Stacking of close-packed layers, with V₂, V₃, V₅ and V₆

An infinite stack of close-packed layers has each layer in position A, B or C, unlike the one below. Let δₖ be 1 if layers i − k and i have the same position, and 0 otherwise. The energy is the sum over i of w = V₂δ₂ + V₃δ₃ + V₅δ₅ + V₆δ₆. Bound the least energy per layer, E₀, over all sequences, for (V₂, V₃, V₅, V₆) = (1, 4, −2, −1), (−2, 2, −2, 1) and (1, 1, 1, 2).

Call a layer h if its two neighbours have the same position, and c otherwise. Then δ₂ = 1 after h, δ₃ = 1 after cc, δ₅ = 1 after ccch, cchh, chhc, hccc or hhcc and δ₆ = 1 after ccccc, cchcc, chcch, chchh, chhhc, hcchc, hchch, hchhh, hhchc, hhhch or hhhhh. A sequence is a walk v → v′ on 16 states, the last four symbols, and w(x) is the cost of appending x. For any function u, u(v′) − u(v) telescopes, so E₀ ≥ min [w + u(v′) − u(v)] over all steps. Any cycle's mean cost is an upper bound, and the best u reaches the minimum mean cycle.

For (1, 4, −2, −1), no step is cheaper than appending c to cchh, so E₀ ≥ −2. Howard's policy iteration chooses one step p from each state, at first the cheapest. It keeps the best cycle, reroutes the states that miss it, and solves u(v) = w − (cycle mean) + u(v′) along p. The next round takes the steps of least w + u(v′). The table gives each round's p, after rerouting, and its u.

v | w(c) | w(h) | p₁ | u₁ | p₂ | u₂ | p₃ | u₃
cccc | 3 | −1 | h | −4 | h | −8/5 | h | −8/5
ccch | 0 | −1 | h | −3 | h | −1 | h | −1
cchc | 3 | 1 | h | 1 | h | 7/5 | h | 7/5
cchh | −2 | 1 | c | −2 | c | −2/5 | c | −2/5
chcc | 2 | 0 | h | 0 | c | 4/5 | h | −3/5
chch | 0 | 0 | c | 0 | h | 0 | h | 0
chhc | 2 | 1 | h | 0 | h | 6/5 | h | 6/5
chhh | −1 | 1 | c | −2 | c | −2/5 | c | −2/5
hccc | 4 | −1 | h | −4 | h | −8/5 | h | −8/5
hcch | −1 | −1 | c | 0 | h | −1 | h | −1
hchc | 4 | 0 | h | 0 | h | 2/5 | h | 2/5
hchh | −2 | 0 | c | −2 | c | −2/5 | c | −2/5
hhcc | 2 | 1 | h | 1 | c | 4/5 | h | 2/5
hhch | −1 | 1 | c | −1 | c | −1/5 | c | −1/5
hhhc | 2 | 0 | h | −1 | h | 1/5 | h | 1/5
hhhh | 0 | 0 | c | −1 | c | 3/5 | c | 3/5

Gaps are relative to the full range of the energy per layer, from the minimum to the maximum mean cycle, 17/5.
Round 1: repeating (ch) = 4H gives E₀ ≤ 0. A worst step, hcch → cchh, gives E₀ ≥ −1 − 2 = −3, a gap of 88%.
Round 2: repeating (hchch) = 10H gives E₀ ≤ −2/5. The worst step, chcc → hcch, gives E₀ ≥ −1 − 4/5 = −9/5, a gap of 41%.
Round 3: repeating (hchch) = 10H gives E₀ ≤ −2/5. Take u = u₃. Then no excess Δ = w + u(v′) − u(v) + 2/5 is negative:

v | u | Δ(c) | Δ(h)
cccc | −8/5 | 17/5 | 0
ccch | −1 | 14/5 | 0
cchc | 7/5 | 7/5 | 0
cchh | −2/5 | 0 | 7/5
chcc | −3/5 | 7/5 | 0
chch | 0 | 4/5 | 0
chhc | 6/5 | 8/5 | 0
chhh | −2/5 | 0 | 12/5
hccc | −8/5 | 22/5 | 0
hcch | −1 | 9/5 | 0
hchc | 2/5 | 17/5 | 0
hchh | −2/5 | 0 | 2/5
hhcc | 2/5 | 2/5 | 0
hhch | −1/5 | 0 | 6/5
hhhc | 1/5 | 13/5 | 0
hhhh | 3/5 | 0 | 2/5

Δ vanishes along hchh → chhc → hhch → hchc → chch → hchh, which repeats (chchh), the polytype 10H with layers ABCBABACAB, so E₀ = (3V₂ + V₅ + 3V₆)/5 = −2/5. No other cycle ties. A cheapest fault, …(chchh) hchchh (chchh)…, pays 2/5 on hchh → chhh. Now vary V₅ alone. As E₀ is concave, certificates at the crossings and limits (not shown) prove the whole table.

a ground state | E₀ | range
(ccchh) = 5H | 2 + V₅ | V₅ ≤ −5/2
(chchh) = 10H | V₅/5 | −5/2 ≤ V₅ ≤ −5/3
(chchhh) = 6H | −1/3 | V₅ ≥ −5/3

For (−2, 2, −2, 1), no step is cheaper than appending h to cccc, so E₀ ≥ −2 − 2 = −4.

v | w(c) | w(h) | p₁ | u₁ | p₂ | u₂
cccc | 3 | −4 | h | −4 | h | −4
ccch | 0 | −4 | h | −2 | h | −2
cchc | 3 | −2 | h | 1 | h | 1
cchh | −2 | −2 | c | 0 | c | 0
chcc | 0 | −1 | h | −1 | c | −2
chch | 0 | −1 | h | 1 | h | 1
chhc | 0 | −2 | h | 0 | h | 0
chhh | 1 | −2 | h | 3 | h | 2
hccc | 2 | −4 | h | −4 | h | −4
hcch | 1 | −4 | h | −2 | h | −2
hchc | 2 | −1 | h | 2 | h | 2
hchh | −2 | −1 | c | 0 | c | 0
hhcc | 0 | −2 | h | −2 | h | −2
hhch | 1 | −2 | h | 0 | h | 0
hhhc | 0 | −1 | h | 1 | c | 0
hhhh | 0 | −1 | c | 3 | c | 2

Gaps are relative to the full range, 5.
Round 1: repeating (hhc) = 9R gives E₀ ≤ −2. A worst step, chcc → hccc, gives E₀ ≥ −4 + 1 = −3, a gap of 20%.
Round 2: repeating (hhc) = 9R gives E₀ ≤ −2. Take u = u₂. Then no excess Δ = w + u(v′) − u(v) + 2 is negative:

v | u | Δ(c) | Δ(h)
cccc | −4 | 5 | 0
ccch | −2 | 5 | 0
cchc | 1 | 2 | 0
cchh | 0 | 0 | 2
chcc | −2 | 0 | 1
chch | 1 | 3 | 0
chhc | 0 | 0 | 0
chhh | 2 | 1 | 0
hccc | −4 | 4 | 0
hcch | −2 | 6 | 0
hchc | 2 | 0 | 0
hchh | 0 | 0 | 3
hhcc | −2 | 0 | 0
hhch | 0 | 5 | 0
hhhc | 0 | 0 | 1
hhhh | 2 | 0 | 1

Δ vanishes along hchh → chhc → hhch → hchh, which repeats (chh), the polytype 9R with layers ABCBCACAB, so E₀ = (2V₂ + V₅)/3 = −2. Other cycles, such as (cchh) = 12R and (ccchh) = 5H, have no excess either. In all, 10 steps on 8 states lie on such cycles. The largest eigenvalue of their adjacency matrix is the root 1.3247 of x³ − x − 1, whose logarithm, 0.281, is the residual entropy per layer. Now vary V₃ alone.

a ground state | E₀ | range
(c) = 3C | 1 + V₃ | V₃ ≤ −20/3
(cccchh) = 18R | (3V₃ − 14)/6 | −20/3 ≤ V₃ ≤ −14/3
(ccchh) = 5H | (2V₃ − 14)/5 | −14/3 ≤ V₃ ≤ 2
(chh) = 9R | −2 | V₃ ≥ 2

For (1, 1, 1, 2), no step is cheaper than appending c to ccch, so E₀ ≥ 0.

v | w(c) | w(h) | p₁ | u₁
cccc | 3 | 2 | h | 0
ccch | 0 | 2 | c | −1
cchc | 3 | 1 | h | 0
cchh | 1 | 1 | h | 1
chcc | 2 | 3 | c | 1
chch | 0 | 3 | c | 0
chhc | 2 | 1 | c | 2
chhh | 2 | 1 | h | 1
hccc | 1 | 2 | c | 0
hcch | 2 | 2 | c | 1
hchc | 1 | 3 | c | 1
hchh | 1 | 3 | c | 2
hhcc | 2 | 1 | h | 1
hhch | 2 | 1 | h | 2
hhhc | 2 | 3 | c | 2
hhhh | 0 | 3 | c | 1

Round 1: repeating (hchcccc) = 7H gives E₀ ≤ 1. Take u = u₁. Then no excess Δ = w + u(v′) − u(v) − 1 is negative:

v | u | Δ(c) | Δ(h)
cccc | 0 | 2 | 0
ccch | −1 | 0 | 3
cchc | 0 | 3 | 0
cchh | 1 | 1 | 0
chcc | 1 | 0 | 2
chch | 0 | 0 | 4
chhc | 2 | 0 | 0
chhh | 1 | 2 | 0
hccc | 0 | 0 | 0
hcch | 1 | 0 | 1
hchc | 1 | 0 | 1
hchh | 2 | 0 | 1
hhcc | 1 | 0 | 0
hhch | 2 | 0 | 0
hhhc | 2 | 0 | 2
hhhh | 1 | 0 | 2

Δ vanishes along hchh → chhc → hhch → hchh, which repeats (chh), the polytype 9R with layers ABCBCACAB, so E₀ = (2V₂ + V₅)/3 = 1. Other cycles, such as (ccchch) = 18R and (cccchch) = 7H, have no excess either. In all, 11 steps on 10 states lie on such cycles. The largest eigenvalue of their adjacency matrix is the root 1.1128 of x⁷ − x − 1, whose logarithm, 0.107, is the residual entropy per layer. Now vary V₅ alone.

a ground state | E₀ | range
(ccchh) = 5H | (4 + 5V₅)/5 | V₅ ≤ −1/5
(chh) = 9R | (2 + V₅)/3 | −1/5 ≤ V₅ ≤ 1
(cccchch) = 7H | (5 + 2V₅)/7 | 1 ≤ V₅ ≤ 12/5
(cchch) = 15R | 7/5 | V₅ ≥ 12/5